Squares of differential operators for a quartic dispersion

(a) On the line, with p = −i d/dx, let H = p⁴ + (1/2)px²p − 3p² + 4x⁴ + 6x². Enclose E₀, the infimum of ⟨H⟩.
(b) As in (a), with H = p⁴ + 2px²p − 3p² + 4x⁴ + 6x².
(c) As in (a), with H = p⁴ + 4px²p − 3p² + 4x⁴ + 6x².

Bounds are rounded outwards (lower ones down, upper ones up). Gaps and percentages come from the rounded numbers as printed.

(a) H is real, so take ψ real. Products are reduced by parts: ∫fψψ′ = −½∫f′ψ², ∫fψ′ψ″ = −½∫f′ψ′² and ∫fψψ″ = ∫(½f″ψ² − fψ′²).

The squares
  ‖ψ″ − (1/4)x²ψ + (9/5)ψ‖² = ⟨p⁴ + (1/2)px²p − (18/5)p² + (1/16)x⁴ − (9/10)x² + 137/50⟩
  (63/16)‖x²ψ − (4/21)ψ‖² = ⟨(63/16)x⁴ − (3/2)x² + 1/7⟩
  (3/5)‖ψ′ + (11/3)xψ‖² = ⟨(3/5)p² + (121/15)x² − 11/5⟩
  (1/3)‖xψ‖² = ⟨(1/3)x²⟩
add up to ⟨H + 239/350⟩, so E₀ ≥ −239/350 > −0.69.

Mixing xψ′ into the squares does better:
  ‖ψ″ + 2x²ψ + (21/10)xψ′ + (17/10)ψ‖² = ⟨p⁴ + (41/100)px²p − (11/2)p² + 4x⁴ − (29/5)x² + 83/25⟩
  (9/100)‖xψ′ + (1/3)ψ‖² = ⟨(9/100)px²p − 1/50⟩
  (5/2)‖ψ′ + (54/25)xψ‖² = ⟨(5/2)p² + (1458/125)x² − 27/5⟩
  (17/125)‖xψ‖² = ⟨(17/125)x²⟩
These add up to ⟨H − 21/10⟩, so E₀ ≥ 21/10 = 2.1.

The state e^(−x²) has ⟨p⁴⟩ = 3, ⟨px²p⟩ = 3/4, ⟨p²⟩ = 1, ⟨x⁴⟩ = 3/16 and ⟨x²⟩ = 1/4, so E₀ ≤ 3 + 3/8 − 3 + 3/4 + 3/2 = 21/8 < 2.63.

The state (1 − x²/3)e^(−2x²/3) has ⟨p⁴⟩ = 524/153, ⟨px²p⟩ = 59/68, ⟨p²⟩ = 58/51, ⟨x⁴⟩ = 171/1088 and ⟨x²⟩ = 31/136, so E₀ ≤ 524/153 + 59/136 − 58/17 + 171/272 + 93/68 = 5981/2448 < 2.45.

So 2.10 ≤ E₀ ≤ 2.45, a gap of 8.0% of the height above the least value of H's Weyl symbol (4.37). Numerically (uncertified) E₀ ≈ 2.374. On the same scale the lower bounds −0.69 and 2.10 miss it by 70% and 6.3%, and the upper bounds 2.63 and 2.45 by 5.9% and 1.7%.

(b) The squares
  ‖ψ″ − x²ψ + 2ψ‖² = ⟨p⁴ + 2px²p − 4p² + x⁴ − 4x² + 2⟩
  3‖x²ψ − (2/9)ψ‖² = ⟨3x⁴ − (4/3)x² + 4/27⟩
  ‖ψ′ + (10/3)xψ‖² = ⟨p² + (100/9)x² − 10/3⟩
  (2/9)‖xψ‖² = ⟨(2/9)x²⟩
add up to ⟨H − 32/27⟩, so E₀ ≥ 32/27 > 1.185.

Mixing xψ′ into the squares does better:
  ‖ψ″ + 2x²ψ + (39/16)xψ′ + (29/16)ψ‖² = ⟨p⁴ + (497/256)px²p − (97/16)p² + 4x⁴ − (59/8)x² + 367/128⟩
  (15/256)‖xψ′ + (1/3)ψ‖² = ⟨(15/256)px²p − 5/384⟩
  (49/16)‖ψ′ + (102/49)xψ‖² = ⟨(49/16)p² + (2601/196)x² − 51/8⟩
  (41/392)‖xψ‖² = ⟨(41/392)x²⟩
These add up to ⟨H − 169/48⟩, so E₀ ≥ 169/48 > 3.520.

The state e^(−x²) has ⟨p⁴⟩ = 3, ⟨px²p⟩ = 3/4, ⟨p²⟩ = 1, ⟨x⁴⟩ = 3/16 and ⟨x²⟩ = 1/4, so E₀ ≤ 3 + 3/2 − 3 + 3/4 + 3/2 = 15/4 = 3.75.

So 3.520 ≤ E₀ ≤ 3.750, a gap of 4.7% of the height above the least value of H's Weyl symbol (4.90). Numerically (uncertified) E₀ ≈ 3.6520. On the same scale the lower bounds 1.185 and 3.520 miss it by 50% and 2.7%, and the upper by 2.0%.

(c) The squares
  ‖ψ″ − 2x²ψ + (21/10)ψ‖² = ⟨p⁴ + 4px²p − (21/5)p² + 4x⁴ − (42/5)x² + 41/100⟩
  (6/5)‖ψ′ + (41/12)xψ‖² = ⟨(6/5)p² + (1681/120)x² − 41/10⟩
  (47/120)‖xψ‖² = ⟨(47/120)x²⟩
add up to ⟨H − 369/100⟩, so E₀ ≥ 369/100 = 3.69.

Mixing xψ′ into the squares does better:
  ‖ψ″ + 2x²ψ + (14/5)xψ′ + 2ψ‖² = ⟨p⁴ + (96/25)px²p − (34/5)p² + 4x⁴ − (44/5)x² + 12/5⟩
  (4/25)‖xψ′‖² = ⟨(4/25)px²p⟩
  (19/5)‖ψ′ + (37/19)xψ‖² = ⟨(19/5)p² + (1369/95)x² − 37/5⟩
  (37/95)‖xψ‖² = ⟨(37/95)x²⟩
These add up to ⟨H − 5⟩, so E₀ ≥ 5.

The state e^(−x²) has ⟨p⁴⟩ = 3, ⟨px²p⟩ = 3/4, ⟨p²⟩ = 1, ⟨x⁴⟩ = 3/16 and ⟨x²⟩ = 1/4, so E₀ ≤ 3 + 3 − 3 + 3/4 + 3/2 = 21/4 = 5.25.

So 5.000 ≤ E₀ ≤ 5.250, a gap of 4.6% of the height above the least value of H's Weyl symbol (5.49). Numerically (uncertified) E₀ ≈ 5.2405. On the same scale the lower bounds 3.690 and 5.000 miss it by 28% and 4.4%, and the upper by 0.17%.